Bottom of the lowest band, from local energies, in a centred rectangular lattice with plane group cm

A particle in the infinite continuum has H = −∇² + V, where

V = C₁ + 0.8 C₂
C₁ = cos x sin y
C₂ = sin 2y

The coordinates are the phases bᵢ·r of the conventional cell's reciprocal basis, so ∇² = ∂x² + 0.75∂y², with energies in units of ħ²b₁²/2m. Reciprocal vectors G = (h, j) have integer entries with h + j even, and |G|² = h² + 0.75j². Bound the least energy E₀, which is measured from V's mean.

Bounds and percentage ranges are rounded outwards (lower limits down, upper ones up). Percentages come from the printed numbers.

Term by term V ≥ −(1×1 + 0.8×1) = −1.8, and subdividing the cell proves V ≥ v = −1.58. To improve on E₀ ≥ −1.58, write H = (∇ + ∇S)†·(∇ + ∇S) + ε, with S real and periodic. Here ε = V + ∇²S − |∇S|² is the local energy of exp(−S). The first term is nonnegative and annihilates exp(−S), so min ε ≤ E₀ ≤ max ε (Barta).

Build S from C₁ and C₂. Each symmetrized wave C below has −∇²C = tC, so its coefficient in ∇Cᵢ·∇Cⱼ is that in CᵢCⱼ times (tᵢ + tⱼ − t)/2.

wave | t | size at most
C₁ | 1.75 | 1
C₂ | 3 | 1
C₃ = cos x cos y | 1.75 | 1
C₄ = cos 2y | 3 | 1
C₅ = cos 2x | 4 | 1
C₆ = cos 2x cos 2y | 7 | 1
C₇ = cos x cos 3y | 7.75 | 1
C₈ = cos 4y | 12 | 1

C₁² = 1/4 − (1/4) C₄ + (1/4) C₅ − (1/4) C₆, so |∇C₁|² = 7/16 − (1/16) C₄ − (1/16) C₅ + (7/16) C₆
C₁C₂ = (1/2) C₃ − (1/2) C₇, so ∇C₁·∇C₂ = (3/4) C₃ + (3/4) C₇
C₂² = 1/2 − (1/2) C₈, so |∇C₂|² = 3/2 + (3/2) C₈

For S = s₁C₁ + s₂C₂, ε has mean −0.4375 s₁² − 1.5 s₂², and its terms include C₁ times 1 − 1.75 s₁ and C₂ times 0.8 − 3 s₂.

The coefficients 4/7 and 4/15 would make ∇²S cancel V. Tuned for a term-by-term estimate, S = 0.5 C₁ + 0.25 C₂ gives
ε = −0.203125 + 0.125 C₁ + 0.05 C₂ − 0.1875 C₃ + 0.015625 C₄ + 0.015625 C₅ − 0.109375 C₆ − 0.1875 C₇ − 0.09375 C₈.
The waves add up to at most 0.7844 in size, so E₀ ≥ −0.988.

Tuned for the true minimum, S = 0.34 C₁ + 0.22 C₂ gives
ε = −0.123175 + 0.405 C₁ + 0.14 C₂ − 0.1122 C₃ + 0.007225 C₄ + 0.007225 C₅ − 0.050575 C₆ − 0.1122 C₇ − 0.0726 C₈.
At (0, 3π/2), ε ≈ −0.550, and subdivision proves −0.554 ≤ ε ≤ 0.48 everywhere.

Since min ε is concave in S, it can be maximized numerically, and then proved by subdivision. The listed waves join S in order of their terms' sizes in the last ε above. The shortfall is measured from the upper end of −0.2481 ≤ E₀ ≤ −0.2480, which Ritz's method and a Schur complement give in 482 fully symmetric functions (the ground state is positive, so it has that symmetry).

waves in S | rounded coefficients of C₁, C₂ | E₀ ≥ | relative shortfall | time
C₁ and C₂ | 0.34, 0.22 | −0.554 | 123% | 26 ms
+ C₃, C₇ | 0.47, 0.22 | −0.428 | 73% | 34 ms
+ C₄, C₅, C₆, C₈ | 0.49, 0.24 | −0.312 | 26% | 70 ms
+ 8 more from the previous row's ε | 0.52, 0.25 | −0.285 | 15% | 0.1 s
+ 16 more from the previous row's ε | 0.52, 0.26 | −0.272 | 9.7% | 0.3 s

Add one wave to C₁ and C₂ and optimize again. C₃ with a rounded coefficient of −0.092 gives E₀ ≥ −0.429 (removing 41% of the shortfall), C₄ with −0.027 gives −0.499 (18%), C₅ with −0.020 gives −0.492 (20%), C₆ with −0.020 gives −0.480 (24%), C₇ with −0.028 gives −0.449 (34%) and C₈ with −0.014 gives −0.488 (22%).

Second-order perturbation theory gives −1²×(1/4)/1.75 − 0.8²×(1/2)/3 ≈ −0.24952, which is provably too low, by 0.57% to 0.62% of |E₀|.